A triangle in the magnetic field B = 3

The vertices are (0, 0), (7, 2) and (3, 3). Bound the lowest eigenvalue λ₁ of the continuum (−i∇ − A)², with curl A = B and hard walls.

Bounds, including that on |A|, are rounded outwards (lower ones down, upper ones up). Percentages come from the printed bounds.

The flux is 3×7.5/2π = 3.58 quanta. Take A = B(0.2x − 0.8y + 0.9, 0.2x − 0.2y − 0.4).

corner | A/B | squared
(0, 0) | (0.9, −0.4) | 0.97
(7, 2) | (0.7, 0.6) | 0.85
(3, 3) | (−0.9, −0.4) | 0.97

So |A| ≤ 0.985B, and by the triangle inequality no √λₙ moves faster than 0.985 per unit of B. If the bound so carried for level n exceeds Ritz value n − 1, Lehmann–Goerisch restores tight lower bounds below n. Each step thus spends at least one level. At B = 0, where Lehmann–Goerisch starts the chain from Liu's bound on a higher level, 4.1849 ≤ λ₁ ≤ 4.1850. Each row carries one bound to the next field, checks it against the Ritz value below it, and encloses λ₁ there.

at the old B | new B | carried bound | Ritz | λ₁
λ₂₄ ≥ 51.82 | 0.02 | (√51.82 − 0.0197)² ≥ 51.53 | λ₂₃ ≤ 50.95 | 4.184 to 4.185
λ₂₁ ≥ 48.58 | 0.04 | (√48.58 − 0.0197)² ≥ 48.30 | λ₂₀ ≤ 45.22 | 4.185 to 4.186
λ₂₀ ≥ 44.77 | 0.06 | (√44.77 − 0.0197)² ≥ 44.50 | λ₁₉ ≤ 43.56 | 4.185 to 4.186
λ₁₈ ≥ 42.38 | 0.2 | (√42.38 − 0.1379)² ≥ 40.60 | λ₁₇ ≤ 39.54 | 4.187 to 4.188
λ₁₇ ≥ 39.22 | 0.28 | (√39.22 − 0.0788)² ≥ 38.23 | λ₁₆ ≤ 37.78 | 4.190 to 4.191
λ₁₅ ≥ 36.87 | 0.52 | (√36.87 − 0.2364)² ≥ 34.05 | λ₁₄ ≤ 33.47 | 4.205 to 4.206
λ₁₄ ≥ 33.18 | 0.64 | (√33.18 − 0.1182)² ≥ 31.83 | λ₁₃ ≤ 31.43 | 4.215 to 4.216
λ₁₃ ≥ 31.17 | 0.8 | (√31.17 − 0.1576)² ≥ 29.43 | λ₁₂ ≤ 29.24 | 4.233 to 4.234
λ₁₂ ≥ 29.09 | 0.84 | (√29.09 − 0.0394)² ≥ 28.66 | λ₁₁ ≤ 28.30 | 4.238 to 4.239
λ₁₁ ≥ 28.16 | 1.04 | (√28.16 − 0.197)² ≥ 26.10 | λ₁₀ ≤ 25.78 | 4.266 to 4.267
λ₁₀ ≥ 25.67 | 1.26 | (√25.67 − 0.2167)² ≥ 23.52 | λ₉ ≤ 23.38 | 4.304 to 4.305
λ₉ ≥ 23.23 | 1.46 | (√23.23 − 0.197)² ≥ 21.36 | λ₈ ≤ 21.19 | 4.344 to 4.345
λ₈ ≥ 21.14 | 1.62 | (√21.14 − 0.1576)² ≥ 19.71 | λ₇ ≤ 19.49 | 4.381 to 4.382
λ₇ ≥ 19.45 | 1.98 | (√19.45 − 0.3546)² ≥ 16.44 | λ₆ ≤ 16.37 | 4.477 to 4.478
λ₆ ≥ 16.32 | 2.16 | (√16.32 − 0.1773)² ≥ 14.91 | λ₅ ≤ 14.86 | 4.532 to 4.533
λ₅ ≥ 14.80 | 2.46 | (√14.80 − 0.2955)² ≥ 12.61 | λ₄ ≤ 12.57 | 4.633 to 4.634
λ₄ ≥ 12.53 | 2.88 | (√12.53 − 0.4137)² ≥ 9.772 | λ₃ ≤ 9.643 | 4.796 to 4.797
λ₃ ≥ 9.639 | 3 | (√9.639 − 0.1182)² ≥ 8.919 | λ₂ ≤ 7.171 | 4.84687 to 4.84692

After 18 steps with 666 quintic functions (7.5 s), 4.84687 ≤ λ₁ ≤ 4.84692, a width of 0.0076% of the magnetic shift, which is about 4.84692 − 4.1849 = 0.66202. Also 7.170 ≤ λ₂ ≤ 7.171. The Landau bound λ₁ ≥ B reaches 62% of λ₁, and the diamagnetic bound, which is the field-free 4.1849, reaches 86%. Uncertified, the field-free state has the position covariance C ≈ [0.313, 0.060; 0.060, 0.124], so its shift B² det C/tr C ≈ 0.725 in the best linear gauge is 1.10 times the true one.